A renormalized lower bound for the spin-1 Ising chain with single-ion anisotropy and a field along z

Each site n ∈ ℤ has a spin Sₙ of length 1 (ħ = 1), and

H = Σₙ [SˣₙSˣₙ₊₁ − (Sᶻₙ)² − Sᶻₙ].

Bound the ground-state energy per site, e, by consistent marginals that a matrix-product tensor compresses.

Bounds are rounded outwards (lower ones down, upper ones up). Gaps come from the printed numbers.

Take the matrix-product state with A(+) = [[10, 0], [0, −3]], A(0) = [[0, 4], [−4, 0]] and A(−) = [[1, 0], [0, −2]]. On the entries 11, 12, 22 of a symmetric M, its transfer map M → ΣAMAᵀ is [[101, 0, 16], [0, −48, 0], [16, 0, 13]], with leading eigenvalue 57 + 4√137 ≈ 103.82. Contracting with the fixed point [[0.850, 0], [0, 0.150]] (shown rounded) on both sides gives ⟨SˣₙSˣₙ₊₁⟩ = −0.2032, ⟨(Sᶻₙ)²⟩ = 0.9473 and ⟨Sᶻₙ⟩ = 0.9263, so e ≤ −2.0768. Bond dimension χ = 16 gives e ≤ −2.078875. The best product state found has −2.000000, which puts the correlation energy at about 0.078875. Gaps to −2.078875, in brackets below, are fractions of that.

Minimizing the energy over density matrices of a window whose left and right marginals agree gives e ≥ −2.156 on 2 sites (98%), −2.103 on 3 (31%), −2.0879 on 4 (11%) and −2.0828 on 5 (5.0%), the last in 2 s.

Beyond four sites, keep only ω = (1⊗W⊗1)ρ(1⊗W⊗1)ᵀ, of side 9χ², where W sends the inner spins to the product of their matrices: ++ → [[100, 0], [0, 9]], +0 → [[0, 40], [12, 0]], +− → [[10, 0], [0, 6]], 0+ → [[0, −12], [−40, 0]], 00 → [[−16, 0], [0, −16]], 0− → [[0, −8], [−4, 0]], −+ → [[10, 0], [0, 6]], −0 → [[0, 4], [8, 0]], −− → [[1, 0], [0, 4]], and so on. If R and L multiply in one more spin's matrix on the right and on the left, the next length's ω′ ⪰ 0 has tr_right ω′ = (1⊗R)ω(1⊗R)ᵀ and tr_left ω′ = (L⊗1)ω(L⊗1)ᵀ. The state is also averaged over the rotation by π about z, which the four-site ρ must respect. The true state meets all these conditions whatever the tensor, so each entry below is a lower bound on e. A column ends when it stalls, closes the gap or grows costly.

sites | side of ρ | the tensor above | a χ = 3 tensor with energy −2.078796
6 | 729 | −2.0808 (2.4%), 0.3 s | −2.08071 (2.3%), 2 s
8 | 6561 | −2.07935 (0.60%), 0.5 s | −2.07934 (0.59%), 6 s
12 | 3¹² | −2.078966 (0.12%), 1 s | −2.078949 (0.094%), 12 s
16 | 3¹⁶ | −2.078944 (0.087%), 2 s | −2.078925 (0.063%), 22 s
24 | 3²⁴ | −2.078943 (0.086%), 3 s | −2.078924 (0.062%), 37 s

Compression leaves a gap of 0.000049 at best in this table, 80 times smaller than the 0.003925 of five full sites. A random χ = 2 tensor gives −2.0824 (4.5%) on 12 sites. Altogether −2.078924 ≤ e ≤ −2.078875. The lower bound comes from the table's entry for 24 sites and χ = 3, and the upper from the state with χ = 16, by separate certificates that are not printed.

uncertified mean | optimum on 24 sites, χ = 3 | a trial state of large χ
SˣₙSˣₙ₊₁ | −0.2021 | −0.2016
(Sᶻₙ)² | 0.9465 | 0.9466
Sᶻₙ | 0.9304 | 0.9306